Building a superpotential for the Hulthén potential, one function at a time

In the continuum in three dimensions, H = −½∇² + V(r) in atomic units, with V(r) = −0.2/(e^(0.2r) − 1). Bound the lowest level E with ℓ = 1 by factorizing H. Errors are relative to the binding energy.

Bounds are rounded outwards (lower ones down, upper ones up). Errors come from the printed numbers, unless stated otherwise.

For ℓ = 1 and any φ(r), let A = d/dr − 2/r + φ. On reduced radial functions H = ½A†A + L, where L = V + ½(φ′ + 4φ/r − φ²), so E ≥ inf L (Barta), as A†A ≥ 0. If the solution of Au = 0 has a finite norm and energy, it gives the upper bound ⟨L⟩. Maximizing inf L is a convex problem. Of 27 candidate terms, each step adds the one that does best and can be rounded and proved in interval arithmetic, with near ties going to the shorter formula. A few of the others, picked by rank, are compared with it, using unrounded and uncertified optima. The tables give each step's bounds, L at a few radii, and the time to round and prove the lower bound. Errors are measured from the middle of the node count's interval.

1. Alone, 1/(20 + r) leaves an error of 16%. Using e^(−0.05r) instead would make it 1.3 times as large, and using 1/√r instead would make it 4.9 times as large. With φ = 11.5/(20 + r), L = −0.2/(e^(0.2r) − 1) + 23/(r(20 + r)) − 71.875/(20 + r)² ≥ −0.0484, tightest at r ≈ 4.1. Here u = r² (20 + r)^(−23/2).
2. Adding e^(−0.1r) removes 99% of the error. That gain would be 99.5% as large with r e^(−0.05r), 83% with a constant and under 1% with 1/r. With φ = 16.68/(20 + r) − 0.3309e^(−0.1r), L = −0.6618e^(−0.1r)/r + 0.016545e^(−0.1r) − 0.2/(e^(0.2r) − 1) − 0.054747405e^(−0.2r) + 33.36/(r(20 + r)) + 5.519412e^(−0.1r)/(20 + r) − 147.4512/(20 + r)² ≥ −0.041969, tightest at r ≈ 3.1 and 8.5. Here u = r² (20 + r)^(−16.68) exp(−3.309e^(−0.1r)).
3. Adding r/√(100 + r²) removes 58% of the error. That gain would be 91% as large with r/(1 + r²), 56% with e^(−r) and under 1% with 1/r. With φ = 20.6/(20 + r) − 0.53e^(−0.1r) − 0.08095r/√(100 + r²), φ′ = −20.6/(20 + r)² + 0.053e^(−0.1r) − 8.095/(100 + r²)^(3/2) and L ≥ −0.041921, tightest at r ≈ 3.5 and 9.3.
4. Adding r e^(−0.04r²) removes 49% of the error. That gain would be 71% as large with r/√(25 + r²). With φ = 19.3/(20 + r) − 0.46486e^(−0.1r) − 0.0539r/√(100 + r²) + 0.000205r e^(−0.04r²), φ′ = −19.3/(20 + r)² + 0.046486e^(−0.1r) − 5.39/(100 + r²)^(3/2) + 0.0000082(25 − 2r²)e^(−0.04r²) and L ≥ −0.041904, tightest at r ≈ 1.8, 4.2 and 8.0.

A validated node count gives −0.041886050 < E < −0.041886049.
step | lower | error | upper | error | L(1) | L(3) | L(5.1) | L(8) | L(10) | time
1 | −0.0484 | 16% | −0.04137 | 1.2% | 0.0289 | −0.0458 | −0.0472 | −0.0396 | −0.0345 | 10 ms
2 | −0.041969 | 0.20% | −0.04188561 | 0.0010% | −0.03997 | −0.041968 | −0.041914 | −0.041958 | −0.041925 | 50 ms
3 | −0.041921 | 0.083% | u ∉ L² | – | −0.041718 | −0.041915 | −0.041897 | −0.041906 | −0.041914 | 80 ms
4 | −0.041904 | 0.043% | u ∉ L² | – | −0.041881 | −0.041902 | −0.041903 | −0.041903 | −0.041877 | 0.1 s

Refitting without one term multiplies the final unrounded error by 140 (1/(20 + r)), 5.8 (e^(−0.1r)), 2.3 (r/√(100 + r²)) and 1.9 (r e^(−0.04r²)). At step 4 the dual optimum (uncertified), the lowest-energy distribution that these terms can't rule out, puts probabilities 0.091, 0.536 and 0.373 at r ≈ 1.62, 4.13 and 8.20. Its ⟨r⟩ ≈ 5.42 and ⟨V⟩ ≈ −0.149 compare with the true 5.48 and −0.150.